Proving the ground-state spin of a seven-site cluster with 12 bonds as the repulsion varies

The seven sites have one orbital each, and the 12 bonds are 1–2–…–7, 1–5, 1–7, 2–6, 3–6, 4–7 and 5–7. The Hamiltonian is H = −t Σ hᵢⱼ + U Σ nᵢ↑nᵢ↓, where hᵢⱼ = Σσ (c†ᵢσ cⱼσ + h.c.) hops along a bond. Here t = 1, so energies are in units of t.

E(S) is the finite model's lowest energy with four electrons and total spin S. Which spin is lowest at each point of 3 ≤ U ≤ 12?

Lower bounds are rounded down, intervals where the spin is proved are rounded inwards, and those that contain a crossing outwards. Percentages come from the printed intervals.

The one-electron levels are −3.504, −1.191, −0.618, 0.191, 1, 1.618 and 2.504, so four free electrons close a shell below a gap of 0.573. Values on a grid prove nothing in between, but each E is a minimum of functions linear in U, and so is concave. It therefore lies above the chord through any two lower bounds, between their points, and below the straight line ⟨H(U)⟩ of any one trial state, whose slope is that state's number of doubly occupied sites. The lower bounds below come from verified Cholesky factorizations (the numbers of multiplets are 196 for S = 0 and 210 for S = 1; 0.2 s in all), and the lines from the lowest state at each point, rounded upwards.

U | E(0) ≥ | line above E(0) | E(1) ≥ | line above E(1) | other spins ≥
3 | −8.0499 | −8.959 + 0.3031U | −7.9038 | −8.5789 + 0.2251U | −5.1217
5 | −7.5580 | −8.553 + 0.1991U | −7.5285 | −8.3052 + 0.1554U | −5.1217
5.7 | −7.4276 | −8.4221 + 0.1745U | −7.4262 | −8.2095 + 0.1375U | −5.1217
6 | −7.3766 | −8.3683 + 0.1653U | −7.3861 | −8.1693 + 0.1306U | −5.1217
8 | −7.0964 | −8.0456 + 0.1187U | −7.1634 | −7.9208 + 0.0947U | −5.1217
12 | −6.7344 | −7.5606 + 0.0689U | −6.8742 | −7.5331 + 0.055U | −5.1217

The lines above E(1) from U = 8 and 12 meet at U ≈ 9.766, at a height of −6.9960. The nearest rival chord, under E(0), is at −6.9366 there and clears both ends too, so S = 1 on that whole interval. Between U = 5.7 and 6, the chord under E(1) minus the line −8.4221 + 0.1745U above E(0) goes from 0.00125 to −0.0110, which gives S = 0 from 5.7 up to 5.73. Between U = 6 and 5.7, the chord under E(0) minus the line −8.1693 + 0.1306U above E(1) goes from 0.0091 to −0.00272, which gives S = 1 from 6 down to 5.770. The points were chosen one at a time, each near the middle of a long stretch that was still open. Using every interval's chords and the lines from its two ends, they decide this much:

point added | proved | share of the range left open
3 and 12 | S = 0 on (3, 3.77); S = 1 on (10.48, 12) | 75%
8 | S = 0 on (3, 3.94); S = 1 on (7.31, 12) | 37%
6 | S = 0 on (3, 4.11); S = 1 on (5.91, 12) | 20%
5 | S = 0 on (3, 5.58); S = 1 on (5.83, 12) | 2.8%
5.7 | S = 0 on (3, 5.73); S = 1 on (5.76, 12) | 0.33%

The singlet and the triplet cross somewhere in 5.73 ≤ U ≤ 5.76. At U = 5.7 their lines' slopes are 0.1745 and 0.1375, so raising U favours the triplet.